Weighted cluster bounds for the extended Hubbard model of poly(2,5-cyclopentadienonylene vinylidene)

An infinite chain of C7H4O units is modelled by one π orbital on each of the sites A, B, C, D, E, G, L (carbon); F (carbonyl oxygen). Each cell's bonds, with the far end's cell offset in brackets, are of six types:
  α: A–B, C–D, with t = 2.6
  β: E–F, with t = 2.6
  γ: G–L, with t = 2.6
  δ: A–E, D–E, with t = 2.2
  ζ: B–C, with t = 2.2
  θ: D–G, G–A(1), with t = 2.2
Coordination numbers are 3 for A, D, E and G, 2 for B and C, and 1 for F and L.

  H = Σ_bonds [−t T_ij + V q_i q_j] + Σ_sites [(U/2) q_i² + ε q_i],

with T_ij = Σ_σ (c†_iσ c_jσ + h.c.) and q_i = n_i − 1. Here V = 2 and U = 8; ε = 0 on A, B, C, D, E, G and L; ε = −2.4 on F. Energies are in eV. There is n = 1 electron per site, and e is the ground-state energy per site. How well do clusters of 2 to 7 sites bound e from below?

Bounds are rounded outwards (lower ones down, upper ones up), and levels are rounded down unless marked “about”. Unless stated otherwise, gaps and percentages come from the printed numbers.

Single bonds. Sharing each site's terms equally among its bonds writes H − μ Σ q_i, with μ = −2, as a sum of two-site operators h.
  α, 2 per cell (1 = A, 2 = B): h = −2.6 T_12 + 2 q_1 q_2 + (4/3) q_1² + 2 q_2² + (2/3) q_1 + q_2. Its lowest level, with two electrons, is −4.5841.
  β, 1 per cell (1 = E, 2 = F): h = −2.6 T_12 + 2 q_1 q_2 + (4/3) q_1² + 4 q_2² + (2/3) q_1 − 0.4 q_2. Its lowest level, with two electrons, is −3.8495.
  γ, 1 per cell (1 = G, 2 = L): h = −2.6 T_12 + 2 q_1 q_2 + (4/3) q_1² + 4 q_2² + (2/3) q_1 + 2 q_2. Its lowest level, with two electrons, is −3.8808.
  δ, 2 per cell (1 = A, 2 = E): h = −2.2 T_12 + 2 q_1 q_2 + (4/3)(q_1² + q_2²) + (2/3)(q_1 + q_2). Its lowest level, with two electrons, is −4.0793.
  ζ, 1 per cell (1 = B, 2 = C): h = −2.2 T_12 + 2 q_1 q_2 + 2(q_1² + q_2²) + (q_1 + q_2). Its lowest level, with two electrons, is 1 − 0.2√509 ≥ −3.5123.
  θ, 2 per cell (1 = D, 2 = G): the same h as δ.
A cell has ⟨Σ q_i⟩ = 0, so e ≥ [2 × (−4.5841) − 3.8495 − 3.8808 + 2 × (−4.0793) − 3.5123 + 2 × (−4.0793)]/8 = −4.5910.

Upper bounds come from trial states. Uncorrelated sites, filled at random so as to minimize just the on-site terms, have energy 0. A Hartree–Fock state (local spins up to 0.32, a net spin of 0.04 per site) gives e ≤ −1.6415. Matrix-product states of bond dimension 16, 40 and 100 give e ≤ −1.8939, −1.9203 and −1.9224. A gap is the distance from a lower bound to −1.9224, relative to the energy 1.9224 gained over the uncorrelated sites.

Anderson's clusters. Averaging a ground state over the lattice's symmetries keeps its energy and gives equivalent terms equal means. The equivalent sites are A ~ D and B ~ C. So if a cluster operator h has the same total coefficient, for each type of term, as one cell of H − μ Σ q_i, then 8e = ⟨h⟩, which is at least the lowest level λ of h over all sectors of particle number and Sᶻ. Each bound has its own best μ, and a cluster's means refer to a mixture of the lowest states of h with the right density. Several clusters (I, II, …) may share h, and then their λ add. In equal sharing, each of them counts once for every symmetric copy that it has per cell. The table gives the lower bound on e when each total is shared equally, and when the shares are optimized. Sites are named by position, so B1 is site B of cell 1.
row | sites | shape | bonds | largest sector | equal weights | optimized | gap | seconds
(a) | A0 B0 E0; D0 G0 L0; A0 E0 F0; A0 B0 C0 | path; path; path; path | 1α 1δ; 1γ 1θ; 1β 1δ; 1α 1ζ | 9 | −3.0218 | −2.8690 | 49% | 0.5
(b) | A0 B0 C0; A0 E0 F0; D0 G0 L0 | path; path; path | 1α 1ζ; 1β 1δ; 1γ 1θ | 9 | −3.2941 | −3.1272 | 63% | 0.3
(c) | C0 D0 E0 G0; A0 D0 E0 F0; D0 G0 L0 A1; A0 B0 C0 D0 | star; star; star; path | 1α 1δ 1θ; 1β 2δ; 1γ 2θ; 2α 1ζ | 36 | −2.5318 | −2.1954 | 14% | 1
(d) | C0 D0 E0 F0 G0; B0 C0 D0 G0 L0; A0 D0 E0 G0 A1 | tree; path; path | 1α 1β 1δ 1θ; 1α 1γ 1ζ 1θ; 2δ 2θ | 100 | −2.8356 | −2.3405 | 22% | 2
(e) | B0 C0 D0 E0 G0; D0 E0 F0 G0 L0; A0 D0 E0 G0 A1 | tree; path; path | 1α 1δ 1ζ 1θ; 1β 1γ 1δ 1θ; 2δ 2θ | 100 | −2.8723 | −2.3508 | 22% | 3
(f) | C0 D0 E0 F0 G0 L0; A0 B0 C0 D0 E0 F0; C0 D0 G0 L0 A1 B1 | tree; 5-ring, one dangling site; tree | 1α 1β 1γ 1δ 1θ; 2α 1β 2δ 1ζ; 2α 1γ 2θ | 400 | −2.4080 | −2.0723 | 7.8% | 5
(g) | B0 C0 D0 E0 F0 G0; A0 D0 E0 G0 L0 A1 | tree; tree | 1α 1β 1δ 1ζ 1θ; 1γ 2δ 2θ | 400 | −2.7066 | −2.2052 | 15% | 5
(h) | B0 C0 D0 E0 F0 G0 L0; A0 B0 C0 D0 E0 G0 A1 | tree; 5-ring, two dangling sites | 1α 1β 1γ 1δ 1ζ 1θ; 2α 2δ 1ζ 2θ | 1225 | −2.4460 | −2.1547 | 12% | 9
(i) | B0 C0 D0 E0 F0 G0 L0; A0 D0 E0 F0 G0 L0 A1 | tree; tree | 1α 1β 1γ 1δ 1ζ 1θ; 1β 1γ 2δ 2θ | 1225 | −2.5085 | −2.1185 | 10% | 8
With equal weights (d), (e), (g), (h) and (i) each lose to some smaller cluster. Optimized, (c) with 4 sites beats every equal-weight row.

Number the sites as listed, from 1. Row (b) has bonds α 12, ζ 23 in I, β 23, δ 12 in II and γ 23, θ 12 in III. In its certificate, at μ = −0.08, h is the sum over rows of the coefficient times the average of the operators.
operators | equal share | mean at equal shares (uncertified) | optimized coefficient, rounded
q_i² on A and D, total 8:
  I: q_1² | 1/3 | 0.43 | 1.74
  II: q_1² | 1/3 | 0.41 | 3.1
  III: q_1² | 1/3 | 0.41 | 3.16
q_i² on B and C, total 8:
  I: q_2² | 1/2 | 0.44 | 7.89
  I: q_3² | 1/2 | 0.05 | 0.11
q_i on A and D, total 0.16:
  I: q_1 | 1/3 | 0.01 | 0.19
  II: q_1 | 1/3 | −0.02 | −0.19
  III: q_1 | 1/3 | 0.01 | 0.16
q_i on B and C, total 0.16:
  I: q_2 | 1/2 | −0.01 | 0.18
  I: q_3 | 1/2 | −0.0009 | −0.02
The terms that leave no choice add −5.2 T_12 − 2.2 T_23 + 4 q_1 q_2 + 2 q_2 q_3 on I; −2.6 T_23 − 4.4 T_12 + 4 q_2² + 4 q_3² + 2 q_2 q_3 + 4 q_1 q_2 − 2.32 q_3 + 0.08 q_2 on II; −2.6 T_23 − 4.4 T_12 + 4 q_2² + 4 q_3² + 2 q_2 q_3 + 4 q_1 q_2 + 0.08 q_2 + 0.08 q_3 on III.
With 0, 1, 2, … electrons the lowest levels are about 15.39, −1.12, −8.682, −8.685, −8.680, −0.78, 16.09 on I; 19.53, 5.53, −4.13, −8.200, −7.28, 1.03, 14.67 on II; 16.84, 3.15, −5.58, −8.133, −5.36, 3.59, 17.48 on III. The proved minima give e ≥ [−8.6849 − 8.2002 − 8.1332]/8 ≥ −3.1273. A separate certificate, not shown, has less rounded coefficients, and its own minima over all particle numbers give −3.1272. Equal weights let ⟨q_2²⟩ in I exceed ⟨q_3²⟩ in I by 0.39, and the optimum brings both to about 0.38.

Reweighting (b) gains 0.1669, or 12% of its gap at equal weights. By the unrounded bounds of separate runs, reweighting only q_i² gives over 99% of that gain and only q_i gives under 1%.

The gap 1.2048 of (b) splits among the terms of H by the difference of their uncertified means:
term | coefficient per site | mean in the bound | in the best trial state | part of the gap
T_ij on α bonds | −0.65 | 1.8246 | 1.4993 | 0.2114
T_ij on β bonds | −0.325 | 0.6647 | 1.6071 | −0.3063
T_ij on γ bonds | −0.325 | 0.6360 | 1.5403 | −0.2939
T_ij on δ bonds | −0.55 | 1.8416 | 0.5338 | 0.7193
T_ij on ζ bonds | −0.275 | 0.6529 | 0.6439 | 0.0025
T_ij on θ bonds | −0.55 | 1.8551 | 0.6187 | 0.6800
q_i² on A and D | 1 | 0.3987 | 0.3207 | −0.0780
q_i² on B and C | 1 | 0.3847 | 0.2955 | −0.0892
q_i² on E | 0.5 | 0.4252 | 0.3380 | −0.0436
q_i² on F | 0.5 | 0.0918 | 0.2839 | 0.0961
q_i² on G | 0.5 | 0.4217 | 0.3239 | −0.0489
q_i² on L | 0.5 | 0.0800 | 0.2509 | 0.0855
q_i q_j on α bonds | 0.5 | −0.3421 | −0.2025 | 0.0698
q_i q_j on β bonds | 0.25 | −0.0591 | −0.2464 | −0.0468
q_i q_j on γ bonds | 0.25 | −0.0515 | −0.2089 | −0.0394
q_i q_j on δ bonds | 0.5 | −0.3661 | −0.0565 | 0.1548
q_i q_j on ζ bonds | 0.25 | −0.0807 | −0.0656 | 0.0038
q_i q_j on θ bonds | 0.5 | −0.3702 | −0.0630 | 0.1536
q_i on F | −0.3 | 0.0383 | 0.1242 | −0.0258
These approximate parts add up to 1.2049.

Result: −2.0723 ≤ e ≤ −1.9224 eV, a gap of 7.8%. The lower bound comes from row (f), by a separate certificate that is not shown. The best mean-field energy found, −1.6415, is too high by 0.2809 to 0.4308.